Proving the ground-state spin of a seven-site cluster with 10 bonds as a hopping varies

The seven sites have one orbital each, and the 10 bonds are 1–2–3–4, 5–6–7, 1–4, 1–5, 1–6, 3–5 and 3–7. The Hamiltonian is H = −t Σ hᵢⱼ + Σ εᵢnᵢ + U Σ nᵢ↑nᵢ↓, where hᵢⱼ = Σσ (c†ᵢσ cⱼσ + h.c.) hops along a bond. Here t = −1 and U = 8, so energies are in units of |t|. The site energy εᵢ is −3 on site 7, and 0 elsewhere.

Let H(λ) be this Hamiltonian with the hopping on 1–6 multiplied by λ. E(S) is the finite model's lowest energy with seven electrons and total spin S. Which spin is lowest at each point of 1 ≤ λ ≤ 2?

Lower bounds are rounded down, intervals where the spin is proved are rounded inwards, and those that contain a crossing outwards. Percentages come from the printed intervals.

Values on a grid prove nothing in between, but each E is a minimum of functions linear in λ, and so is concave. It therefore lies above the chord through any two lower bounds, between their points, and below the straight line ⟨H(λ)⟩ of any one trial state, whose slope is that state's hopping energy on the scaled bonds per unit λ. The lower bounds below come from verified Cholesky factorizations (the numbers of multiplets are 784 for S = 1/2 and 392 for S = 3/2; 1.2 s in all), and the lines from the lowest state at each point, rounded upwards.

λ | E(1/2) ≥ | line above E(1/2) | E(3/2) ≥ | line above E(3/2) | other spins ≥
1 | −5.7307 | −5.5772 − 0.1533λ | −5.3994 | −4.6584 − 0.7409λ | −4.5429
1.5 | −5.9044 | −4.9319 − 0.6482λ | −5.8986 | −4.1598 − 1.1591λ | −4.7513
1.52 | −5.9177 | −4.8848 − 0.6794λ | −5.9219 | −4.1445 − 1.1692λ | −4.7719
2 | −6.3947 | −3.9356 − 1.2295λ | −6.5342 | −3.7954 − 1.3693λ | −5.3524

The lines above E(1/2) from λ = 1 and 1.5 meet at λ ≈ 1.3039, at a height of −5.7771. The nearest rival chord, under E(3/2), is at −5.7028 there and clears both ends too, so S = 1/2 on that whole interval. Between λ = 1.5 and 1.52, the chord under E(3/2) minus the line −4.9319 − 0.6482λ above E(1/2) goes from 0.0056 to −0.004736, which gives S = 1/2 from 1.5 up to 1.510. Between λ = 1.52 and 1.5, the chord under E(1/2) minus the line −4.1445 − 1.1692λ above E(3/2) goes from 0.003984 to −0.0061, which gives S = 3/2 from 1.52 down to 1.513. The points were chosen one at a time, each near the middle of a long stretch that was still open. Using every interval's chords and the lines from its two ends, they decide this much:

point added | proved | share of the range left open
1 and 2 | S = 1/2 on (1, 1.33); S = 3/2 on (1.81, 2) | 48%
1.5 | S = 1/2 on (1, 1.508); S = 3/2 on (1.534, 2) | 2.6%
1.52 | S = 1/2 on (1, 1.5109); S = 3/2 on (1.5121, 2) | 0.12%

The doublet and the quartet cross somewhere in 1.5109 ≤ λ ≤ 1.5121. At λ = 1.52 their lines' slopes are −0.6794 and −1.1692, so raising λ favours the quartet.